The order of the low levels of LiHeH⁴⁺ (line with spacings R and 2R, R = 1.25 bohr)

Two electrons move in the continuum around fixed nuclei: Li, He and H lie on a line in that order, with spacings R and 2R, where R = 1.25. In atomic units Ĥ = h₁ + h₂ + 1/r₁₂, with h = −∇²/2 − 3/r_Li − 2/r_He − 1/r_H. Energies omit the nuclear repulsion, 6/1.25 + 2/2.5 + 3/3.75 = 6.4. The point group is C∞v, of whose rotations about the z axis only multiples of 45° are used to sort the states. Levels are numbered 1¹Σ⁺, 2¹Σ⁺, … in each sector. How much of their order can be proved?

Bounds are rounded outwards (lower ones down, upper ones up). Gaps come from the printed numbers.

The states of h below −0.85 are counted by the eigenvalues above 1 of its Birman–Schwinger kernel. Expanding that in 1950 Sturmians, with a bound on the rest, shows that eigenvalue number 31 is at most 0.986, so there are only 30: 10×σ + 6×π + 3×δ + φ. Gaussian orbitals |i⟩ approximate those, and 3×σ + 2×π more allow for correlation. Bounds on their residuals prove h ≥ Σ eᵢ|i⟩⟨i| − 0.85(1 − P), where P projects on all 37. These are the main ones used below, with their radius about the centre of charge, their mean inverse distance from each kind of centre (which shows where they sit) and their e:

orbital | √⟨r²⟩ | ⟨1/r_Li⟩ | ⟨1/r_He⟩ | ⟨1/r_H⟩ | e
1σ | 1.10 | 2.86 | 0.93 | 0.28 | −6.458
2σ | 0.864 | 1.08 | 2.10 | 0.38 | −4.411
1π | 1.53 | 0.86 | 0.77 | 0.30 | −2.713
3σ | 2.15 | 0.64 | 0.62 | 0.49 | −2.348
4σ | 2.3 | 0.66 | 0.54 | 0.64 | −2.184
5σ | 2.2 | 0.67 | 0.75 | 0.31 | −1.868
2π | 2.2 | 0.57 | 0.59 | 0.37 | −1.780

Without repulsion a configuration has its bare energy, the sum of its e. A state with an electron outside P is only known to lie above −6.458 − 0.85 = −7.308, a ceiling on every bound from these orbitals. Bazley's projection restores part of the repulsion: by Cauchy–Schwarz, 1/r₁₂ is at least the operator that is (Q r₁₂ Q)⁻¹ on a set Q of configurations and 0 elsewhere, so that replacement lowers every level. Here Q holds all 1369 products, and the true Ĥ in the same space gives upper bounds (44 s). Each gap is relative to the level's distance below the one-electron ion at −6.454.

level | leading configuration (uncertified) | its bare energy | lower | upper | gap
1¹Σ⁺ | (1σ)² 93% | −6.458 − 6.458 = −12.916 | −11.435 | −11.313 | 2.5%
1³Σ⁺ | 1σ 2σ 99% | −6.458 − 4.411 = −10.869 | −10.108 | −10.090 | 0.50%
2¹Σ⁺ | 1σ 2σ 91% | −6.458 − 4.411 = −10.869 | −9.832 | −9.738 | 2.9%
1³Π | 1σ 1π 96% | −6.458 − 2.713 = −9.171 | −8.463 | −8.443 | 1.0%
1¹Π | 1σ 1π 92% | −6.458 − 2.713 = −9.171 | −8.396 | −8.357 | 2.0%
2³Σ⁺ | 1σ 3σ 69% | −6.458 − 2.348 = −8.806 | −8.355 | −8.346 | 0.48%
3¹Σ⁺ | 1σ 3σ 64% | −6.458 − 2.348 = −8.806 | −8.336 | −8.321 | 0.80%
3³Σ⁺ | 1σ 4σ 69% | −6.458 − 2.184 = −8.642 | −8.117 | −8.100 | 1.0%
4¹Σ⁺ | 1σ 4σ 60% | −6.458 − 2.184 = −8.642 | −8.060 | −8.019 | 2.6%
5¹Σ⁺ | 1σ 5σ 65% | −6.458 − 1.868 = −8.326 | −7.777 | −7.732 | 3.5%
4³Σ⁺ | 1σ 5σ 84% | −6.458 − 1.868 = −8.326 | −7.761 | −7.736 | 2.0%
2³Π | 1σ 2π 89% | −6.458 − 1.780 = −8.238 | −7.755 | −7.736 | 1.5%
2¹Π | 1σ 2π 85% | −6.458 − 1.780 = −8.238 | −7.737 | −7.709 | 2.2%

The same calculation puts every other level at −7.671 or above, so exactly 5·1 + 2·2 + 4·3 + 2·6 = 33 states lie lower, counting each level's spin and spatial degeneracy. The proved order is 1¹Σ⁺ < 1³Σ⁺ < 2¹Σ⁺ < 1³Π < 1¹Π < 2³Σ⁺ < 3¹Σ⁺ < 3³Σ⁺ < 4¹Σ⁺ < {5¹Σ⁺, 4³Σ⁺, 2³Π, 2¹Π}, with overlapping enclosures in braces.

Separate Temple–Lehmann bounds with correlated Gaussians narrow 1¹Σ⁺ to [−11.3226298, −11.3226030], 1³Σ⁺ to [−10.0919785, −10.0919510] and 2¹Σ⁺ to [−9.74742, −9.74726].

Where one configuration makes up at least half of both a triplet and a singlet of the same symmetry, the best of these enclosures test Hund's rule. The means are those of the pure configuration in each spin:

configuration | levels | ⟨r₁₂⟩ | ⟨1/r₁₂⟩ | singlet − triplet | lower level
1σ 2σ | 1³Σ⁺, 2¹Σ⁺ | 1.43, 1.21 | 0.790, 1.15 | [0.3445310, 0.3447185] | triplet
1σ 1π | 1³Π, 1¹Π | 1.54, 1.42 | 0.769, 0.913 | [0.047, 0.106] | triplet
1σ 3σ | 2³Σ⁺, 3¹Σ⁺ | 2.23, 2.19 | 0.561, 0.650 | [0.010, 0.034] | triplet
1σ 4σ | 3³Σ⁺, 4¹Σ⁺ | 2.46, 2.44 | 0.509, 0.601 | [0.040, 0.098] | triplet
1σ 5σ | 4³Σ⁺, 5¹Σ⁺ | 1.99, 1.97 | 0.625, 0.683 | [−0.041, 0.029] | undecided
1σ 2π | 2³Π, 2¹Π | 2.27, 2.26 | 0.539, 0.577 | [−0.001, 0.046] | undecided